The spinless Salpeter equation for a particle of mass 1 in the soft-core Coulomb potential

In the continuum in three dimensions (ħ = c = 1), H = √(p² + 1) + V(r), with V = −0.8/√(r² + 1). Bound the lowest level E for ℓ = 0, 1 and 2. Gaps are relative to the binding energy below 1.

Bounds are rounded outwards (lower ones down, upper ones up). Gaps and other percentages come from the printed numbers.

Two local substitutes for the root give lower bounds. One is Herbst's inequality, which in the sector ℓ is |p| ≥ C/r with C = 2Γ(ℓ/2 + 1)²/Γ(ℓ/2 + ½)². It's applied after √(p² + 1) ≥ s|p| + √(1 − s²) for any s in [0, 1]. The other uses that the square root is operator monotone: for any φ(r), 1 + p² ≥ M = 1 + φ′ + (2ℓ + 2)φ/r − φ², so H ≥ V + √M if M ≥ 0. From above, the root lies below each tangent (1 + p² + μ²)/(2μ), which gives a Schrödinger operator, and Ritz's method can take it exactly in momentum space. All bounds are proved in interval arithmetic. Brackets show the gap to the best bound on the other side.

For ℓ = 0, where the binding energy is about 0.208 (uncertified):
- With C = 2/π and s = 0.51, V + 0.51C/r ≥ −0.243, with its minimum at r ≈ 1.1, and the mass adds about 0.8602, so E ≥ 0.617 (84%).
- φ = 0.63r/(0.5 + r) gives M = 1 + 1.89/(0.5 + r) − 0.63r/(0.5 + r)² − 0.3969r²/(0.5 + r)² and E ≥ 0.773 (9.1%), tightest at r ≈ 1.3.
- φ = 0.62r/(0.5 + r) + 0.2r/(4 + r²) gives M = 1 + 1.86/(0.5 + r) + 0.6/(4 + r²) − 0.62r/(0.5 + r)² − 0.3844r²/(0.5 + r)² − 0.248r²/((0.5 + r)(4 + r²)) − 0.44r²/(4 + r²)² and E ≥ 0.781 (5.2%), tightest at r ≈ 2.3.
- The best φ solves a Klein–Gordon problem: a validated node count shows 1 + p² ≥ max(0.7907 − V, 0)², so E ≥ 0.7907 (0.58%).
- The nonrelativistic tangent μ = 1 adds 1 to the level of p²/2 + V, at most −0.19337, so E ≤ 0.8067 (7.7%).
- The tangent μ = 1.13 adds about 1.00748 to the level of p²/2.26 + V, at most −0.20773, so E ≤ 0.7998 (4.4%).
- The radial function e^(−0.56r) has ⟨V⟩ ≈ −0.34000 and ⟨p²⟩ = 0.3136, so Jensen's inequality would put its kinetic term below 1.14613. Its momentum density, ∝ p²/(p² + 0.3136)⁴, gives about 1.13318, so E ≤ 0.7932 (1.2%).
- Polynomials of 4, 6 and 8 terms times e^(−0.8r) give E ≤ 0.791943, 0.791907 and 0.791905 (1.2 s).
So 0.7907 ≤ E ≤ 0.791905, a gap of 0.58%. The last Ritz step gained 0.17% of that.

For ℓ = 1, where the binding energy is about 0.0791 (uncertified):
- With C = π/2 and s = 0.45, V + 0.45C/r ≥ −0.01784, with its minimum at r ≈ 3.4, and the mass adds about 0.89303, so E ≥ 0.8751 (58%).
- φ = 0.396 gives M = 1.584/r + 0.843184 and E ≥ 0.9178 (4.0%), tightest at r ≈ 2.8.
- φ = 0.38 + 0.22r/(25 + r²) gives M = 1.52/r + 0.8556 + 1.1/(25 + r²) − 0.1672r/(25 + r²) − 0.4884r²/(25 + r²)² and E ≥ 0.92002 (1.2%), tightest at r ≈ 3.0 and 6.8.
- The best φ gives E ≥ 0.92081 (0.19%).
- The nonrelativistic tangent μ = 1 adds 1 to the level of p²/2 + V, at most −0.074437, so E ≤ 0.92557 (6.0%).
- The tangent μ = 1.072 adds about 1.002418 to the level of p²/2.144 + V, at most −0.079153, so E ≤ 0.92327 (3.1%).
- The radial function r e^(−0.41r) has ⟨V⟩ ≈ −0.157019 and ⟨p²⟩ = 0.1681, so Jensen's inequality would put its kinetic term below 1.080787. Its momentum density, ∝ p⁴/(p² + 0.1681)⁶, gives about 1.077999, so E ≤ 0.92098 (0.21%).
- Polynomials of 4, 6 and 8 terms times r e^(−0.6r) give E ≤ 0.9209780, 0.9209622 and 0.9209616 (1.3 s).
So 0.92081 ≤ E ≤ 0.9209616, a gap of 0.19%. The last Ritz step gained 0.40% of that.

For ℓ = 2, where the binding energy is about 0.0362 (uncertified):
- With C = 8/π and s = 0.31, V + 0.31C/r ≥ −0.00067, with its minimum at r ≈ 11, and the mass adds about 0.95074, so E ≥ 0.9500 (38%).
- φ = 17/(50 + r) gives M = 1 + 102/(r(50 + r)) − 306/(50 + r)² and E ≥ 0.9618 (5.7%), tightest at r ≈ 11.
- φ = 14.33/(50 + r) + 9.38r/(2500 + r²) gives M = 1 + 85.98/(r(50 + r)) + 65.66/(2500 + r²) − 219.6789/(50 + r)² − 268.8308r/((50 + r)(2500 + r²)) − 106.7444r²/(2500 + r²)² and E ≥ 0.963781 (0.19%), tightest at r ≈ 14.
- The best φ gives E ≥ 0.963840 (0.031%).
- The nonrelativistic tangent μ = 1 adds 1 to the level of p²/2 + V, at most −0.0350822, so E ≤ 0.964918 (3.0%).
- The tangent μ = 1.036 adds about 1.0006255 to the level of p²/2.072 + V, at most −0.0363115, so E ≤ 0.964314 (1.3%).
- The radial function r² e^(−0.28r) has ⟨V⟩ ≈ −0.0741003 and ⟨p²⟩ = 0.0784, so Jensen's inequality would put its kinetic term below 1.0384604. Its momentum density, ∝ p⁶/(p² + 0.0784)⁸, gives about 1.0379660, so E ≤ 0.963866 (0.072%).
- Polynomials of 4, 6 and 8 terms times r² e^(−0.4r) give E ≤ 0.96386758, 0.96385152 and 0.96385139 (1.2 s).
So 0.963840 ≤ E ≤ 0.96385139, a gap of 0.031%. The last Ritz step gained 1.1% of that.

The step from ℓ = 0 to ℓ = 1 is therefore between 0.1289 and 0.1303.